Binary alloy on the three-layer fcc(111) film, with V₁, V₁′, V₁″, V₃, ε_A and ε_B

The infinite three-layer fcc(111) film consists of the integer points (x, y, z) with x − y ≡ z mod 3 and z = 0, 2 (type A) or 1 (type B), with metric R² = x² + xy + y² + 2z². Each site has an occupation n = 0 or 1, and H = Σ V nᵢnⱼ, counting each pair once, with couplings labelled by symmetry class. A solute atom also costs ε_A on type A and ε_B on type B. A solute atom has n = 1, and a host atom n = 0.

class | R² | example | pairs per site
1 | 3 | (0,0,0) to (1,1,0), A–A | 2
1′ | 3 | (0,0,0) to (1,0,1), A–B | 2
1″ | 3 | (1,0,1) to (0,2,1), B–B | 1
3 | 9 | (0,0,0) to (2,1,1), A–B | 4

Bound the least energy per site E₀ at each concentration θ from 0 to 1, for (V₁, V₁′, V₁″, V₃, ε_A, ε_B) = (10, 5, −8, 5, 0, 5), (−8, 8, 6, 3, 3, 0), (20, 19, 5, 13, 0, 11), (4, 4, −3, 3, 0, 1) and (−12, 6, 7, −8, 0, 0).

With spatial averages θ = ⟨n⟩ and P = ⟨nᵢnⱼ⟩, the energy per site is E = 2V₁P₁ + 2V₁′P₁′ + V₁″P₁″ + 4V₃P₃ + (2/3)ε_A θ_A + (1/3)ε_B θ_B. An inequality that holds in every state of a small cluster can be averaged over all the cluster's symmetry images. That makes it a linear constraint on these moments in any configuration, periodic or not. Below, a, b, c, … are the values on a cluster's sites, in order, and brackets give the classes of their pairs. Coexisting domains of two structures attain the chord between their points (θ, E). Kanamori's method proves a chord to be E₀ by writing E minus the chord as a sum of nonnegative terms. Overall θ = (2θ_A + θ_B)/3.

For (10, 5, −8, 5, 0, 5), E = (5/3)θ_B + 20P₁ + 10P₁′ − 8P₁″ + 20P₃. A search of periodic cells suggests these structures, with moments (θ_A, θ_B, P₁, P₁′, P₁″, P₃):
I: the pure host; (0, 0, 0, 0, 0, 0); θ = 0, E = 0
II: host atoms on type A and solute atoms on type B; (0, 1, 0, 0, 1, 0); θ = 1/3, E = −19/3
III: host atoms only where 3x + z ≡ 0, 2, 3, 8 mod 9 (9-site cell); (1/3, 1, 0, 1/3, 1, 1/3); θ = 5/9, E = 11/3
IV: host atoms only where 3x + z ≡ 0, 8 mod 9 (9-site cell); (2/3, 1, 1/3, 2/3, 1, 2/3); θ = 7/9, E = 61/3
V: the pure solute; (1, 1, 1, 1, 1, 1); θ = 1, E = 131/3

On the pair a (1,0,1), b (0,2,1) [types BB; in class 1″], L₁ = ⟨a(1−b)⟩ = θ_B − P₁″ ≥ 0.
Chord I–II is exact, as E + 19θ = 8L₁ + (38/3)θ_A + 20P₁ + 10P₁′ + 20P₃ ≥ 0.
On (0,0,0), (1,0,1) [types AB; in class 1′], L₂ = ⟨(1−a)(1−b)⟩ = 1 − θ_A − θ_B + P₁′ ≥ 0.
On the triangle a (0,0,0), b (−1,2,0), c (2,1,1) [types AAB; ab in class 1; ac, bc in 3], the integer N = a+b+c has ⟨N⟩ = 2θ_A + θ_B and ⟨N²⟩ = 2θ_A + θ_B + 2P₁ + 4P₃, so (N−1)(N−2) ≥ 0 gives L₃ = 1 − 2θ_A − θ_B + P₁ + 2P₃ ≥ 0.
Chord II–III is exact, as E − (45θ − 64/3) = (20/3)L₁ + 10L₂ + 10L₃ + 10P₁ + (4/3)(1 − P₁″) ≥ 0.
On (0,0,0), (2,1,1) [types AB; in class 3], L₄ = ⟨(1−a)(1−b)⟩ = 1 − θ_A − θ_B + P₃ ≥ 0.
On (2,−1,0), (0,0,0), (1,1,0) [types AAA; all pairs in class 1], (a+b+c−1)(a+b+c−2) ≥ 0 gives L₅ = 1 − 3θ_A + 3P₁ ≥ 0.
Chord III–IV is exact, as E − (75θ − 38) = (20/3)L₁ + 10L₂ + 20L₄ + (20/3)L₅ + (4/3)(1 − P₁″) ≥ 0.
On (0,0,0), (1,1,0) [types AA; in class 1], L₆ = ⟨(1−a)(1−b)⟩ = 1 − 2θ_A + P₁ ≥ 0.
Chord IV–V is exact, as E − (105θ − 184/3) = 10L₂ + 20L₄ + 20L₆ + (10/3)(1 − θ_B) + 8(1 − P₁″) ≥ 0.

The formation energies E − (131/3)θ are −188/9 (II), −556/27 (III) and −368/27 (IV). A linear program at fixed θ also bounds E₀, starting from the range that the one-site moments leave each term alone (Fréchet's inequalities). The table gives its bound at the θ of II, III and IV as larger clusters are admitted, and the worst gap there, relative to the 104/9 by which II beats a random arrangement with the same θ, which has E = 47/9.

θ | 1/3 | 5/9 | 7/9 | gap
each term alone (Fréchet) | −19/3 | 7/9 | 61/3 | 25%
plus L on ≤ 3 sites | −19/3 | 11/3 | 61/3 | 0

For (−8, 8, 6, 3, 3, 0), E = 2θ_A − 16P₁ + 16P₁′ + 6P₁″ + 12P₃. The candidates are:
I: θ = 0, E = 0
VI: solute atoms on type A and host atoms on type B; (1, 0, 1, 0, 0, 0); θ = 2/3, E = −14
VII: host atoms only where 3x + z ≡ 1, 4 mod 9 (9-site cell); (1, 1/3, 1, 1/3, 0, 1/3); θ = 7/9, E = −14/3
VIII: host atoms only where 3x + z ≡ 1 mod 9 (9-site cell); (1, 2/3, 1, 2/3, 1/3, 2/3); θ = 8/9, E = 20/3
V: θ = 1, E = 20

On the sites of L₆, L₇ = ⟨a(1−b)⟩ = θ_A − P₁ ≥ 0.
Chord I–VI is exact, as E + 21θ = 16L₇ + 7θ_B + 16P₁′ + 6P₁″ + 12P₃ ≥ 0.
Chord VI–VII is exact, as E − (84θ − 70) = 16L₂ + 12L₄ + 26(1 − θ_A) + 16(1 − P₁) + 6P₁″ ≥ 0.
On (1,0,1), (2,1,1), (0,2,1) [types BBB; all pairs in class 1″], (a+b+c−1)(a+b+c−2) ≥ 0 gives L₈ = 1 − 3θ_B + 3P₁″ ≥ 0.
Chord VII–VIII is exact, as E − (102θ − 84) = 16L₂ + 12L₄ + 2L₈ + 38(1 − θ_A) + 16(1 − P₁) ≥ 0.
On the sites of L₁, L₉ = ⟨(1−a)(1−b)⟩ = 1 − 2θ_B + P₁″ ≥ 0.
Chord VIII–V is exact, as E − (120θ − 100) = 16L₂ + 12L₄ + 6L₉ + 50(1 − θ_A) + 16(1 − P₁) ≥ 0.
The formation energies E − 20θ are −82/3 (VI), −182/9 (VII) and −100/9 (VIII).

For (20, 19, 5, 13, 0, 11), E = (11/3)θ_B + 40P₁ + 38P₁′ + 5P₁″ + 52P₃. The candidates are:
I: θ = 0, E = 0
IX: solute atoms only where 3x + z ≡ 0, 5 mod 9 (9-site cell); (1/3, 0, 0, 0, 0, 0); θ = 2/9, E = 0
X: solute atoms only at (0,0,0), (0,2,1), (2,0,2), with periods (2,2,0), (−2,4,0) (12-site cell); (1/4, 1/4, 0, 0, 0, 0); θ = 1/4, E = 11/12
XI: solute atoms only where 3x + z ≡ 0, 2, 3, 8 mod 9 (9-site cell); (2/3, 0, 1/3, 0, 0, 0); θ = 4/9, E = 40/3
VI: θ = 2/3, E = 40
VII: θ = 7/9, E = 641/9
VIII: θ = 8/9, E = 937/9
V: θ = 1, E = 416/3

Chord I–IX is exact, as E = (11/3)θ_B + 40P₁ + 38P₁′ + 5P₁″ + 52P₃ ≥ 0.
On the tetrahedron a (0,0,0), b (1,1,0), c (−1,2,0), d (0,−1,1) [types AAAB; ab, ac, bc in 1; ad in 1′; bd, cd in 3], N = a+b+c+d has ⟨N⟩ = 3θ_A + θ_B and ⟨N²⟩ = 3θ_A + θ_B + 6P₁ + 2P₁′ + 4P₃, so (N−1)(N−2) ≥ 0 gives L₁₀ = 1 − 3θ_A − θ_B + 3P₁ + P₁′ + 2P₃ ≥ 0.
Chord IX–X is exact, as E − (33θ − 22/3) = (22/3)L₁₀ + 18P₁ + (92/3)P₁′ + 5P₁″ + (112/3)P₃ ≥ 0.
On the rhombus a (0,0,0), b (1,1,0), c (0,−1,1), d (1,0,1) [types AABB; ab in 1; ac, ad, bd in 1′; cd in 1″; bc in 3], N = a+b+c+d has ⟨N⟩ = 2θ_A + 2θ_B and ⟨N²⟩ = 2θ_A + 2θ_B + 2P₁ + 6P₁′ + 2P₁″ + 2P₃, so (N−1)(N−2) ≥ 0 gives L₁₁ = 1 − 2θ_A − 2θ_B + P₁ + 3P₁′ + P₁″ + P₃ ≥ 0.
Chord X–XI is exact, as E − ((447/7)θ − 316/21) = (262/21)L₁₀ + (18/7)L₁₁ + (374/21)P₁′ + (17/7)P₁″ + (514/21)P₃ ≥ 0.
Chord XI–VI is exact, as E − (120θ − 40) = (23/3)L₁ + (56/3)L₃ + (26/3)L₆ + (38/3)L₁₁ + 2P₃ ≥ 0.
Chord VI–VII is exact, as E − (281θ − 442/3) = 38L₂ + 52L₄ + 40L₆ + (52/3)(1 − θ_A) + 5P₁″ ≥ 0.
Chord VII–VIII is exact, as E − (296θ − 159) = 38L₂ + 52L₄ + 40L₆ + (5/3)L₈ + (82/3)(1 − θ_A) ≥ 0.
Chord VIII–V is exact, as E − (311θ − 517/3) = 38L₂ + 52L₄ + 40L₆ + 5L₉ + (112/3)(1 − θ_A) ≥ 0.
The formation energies E − (416/3)θ are −832/27 (IX), −135/4 (X), −1304/27 (XI), −472/9 (VI), −989/27 (VII) and −517/27 (VIII).

For (4, 4, −3, 3, 0, 1), E = (1/3)θ_B + 8P₁ + 8P₁′ − 3P₁″ + 12P₃. The candidates are:
I: θ = 0, E = 0
II: θ = 1/3, E = −8/3
III: θ = 5/9, E = 4
VI: θ = 2/3, E = 8
IV: θ = 7/9, E = 40/3
V: θ = 1, E = 76/3

Chord I–II is exact, as E + 8θ = 3L₁ + (16/3)θ_A + 8P₁ + 8P₁′ + 12P₃ ≥ 0.
On (0,0,0), (1,0,1), (2,1,1) [types ABB; ab in 1′; bc in 1″; ac in 3], (a+b−c)(a+b−c−1) ≥ 0 gives L₁₂ = θ_B + P₁′ − P₁″ − P₃ ≥ 0.
Chord II–III is exact, as E − (30θ − 38/3) = (1/3)L₁ + (16/3)L₂ + (22/3)L₃ + (8/3)L₁₂ + (2/3)P₁ ≥ 0.
On the sites of L₁₀, N = a+b+c+d has ⟨N⟩ = 3θ_A + θ_B and ⟨N²⟩ = 3θ_A + θ_B + 6P₁ + 2P₁′ + 4P₃, so (N−2)(N−3) ≥ 0 gives L₁₃ = 3 − 6θ_A − 2θ_B + 3P₁ + P₁′ + 2P₃ ≥ 0.
Chord III–VI is exact, as E − (36θ − 16) = 3L₁ + (20/3)L₂ + 4L₃ + (4/3)L₄ + (4/3)L₁₃ ≥ 0.
Chord VI–IV is exact, as E − (48θ − 24) = 3L₁ + (20/3)L₂ + (28/3)L₄ + 4L₆ + (4/3)L₁₃ ≥ 0.
Chord IV–V is exact, as E − (54θ − 86/3) = (7/3)L₁ + 8L₂ + 12L₄ + 8L₆ + (2/3)(1 − P₁″) ≥ 0.
The formation energies E − (76/3)θ are −100/9 (II), −272/27 (III), −80/9 (VI) and −172/27 (IV).

For (−12, 6, 7, −8, 0, 0), E = −24P₁ + 12P₁′ + 7P₁″ − 32P₃. The candidates are:
I: θ = 0, E = 0
VII: θ = 7/9, E = −92/3
VIII: θ = 8/9, E = −35
V: θ = 1, E = −37

On the sites of L₄, L₁₄ = ⟨b(1−a)⟩ = θ_B − P₃ ≥ 0.
On (0,0,0), (1,1,0), (0,−1,1) [types AAB; ab in 1; ac in 1′; bc in 3], (a−b+c)(a−b+c−1) ≥ 0 gives L₁₅ = θ_A − P₁ + P₁′ − P₃ ≥ 0.
On the regular tetrahedron a (0,0,0), b (0,−1,1), c (1,0,1), d (−1,1,1) [types ABBB; ab, ac, ad in 1′; bc, bd, cd in 1″], N = b+c+d−a has ⟨N⟩ = −θ_A + 3θ_B and ⟨N²⟩ = θ_A + 3θ_B − 6P₁′ + 6P₁″, so N(N−1) ≥ 0 gives L₁₆ = θ_A − 3P₁′ + 3P₁″ ≥ 0.
Chord I–VII is exact, as E + (276/7)θ = (36/7)L₇ + (92/7)L₁₄ + (132/7)L₁₅ + (16/7)L₁₆ + (1/7)P₁″ ≥ 0.
Chord VII–VIII is exact, as E − (−39θ − 1/3) = 6L₇ + (1/3)L₈ + 14L₁₄ + 18L₁₅ + 2L₁₆ ≥ 0.
Chord VIII–V is exact, as E − (−18θ − 19) = 12L₂ + 24L₇ + 7L₉ + 32L₁₄ ≥ 0.
The formation energies E + 37θ are −17/9 (VII) and −19/9 (VIII). At θ = 7/9 the linear program's bound, with Fréchet's inequalities always kept, drops from −92/3 to −33 without L₁₅ and −31 without L₁₆. No other single L matters there.

The searches whose results were kept took 0.8 s.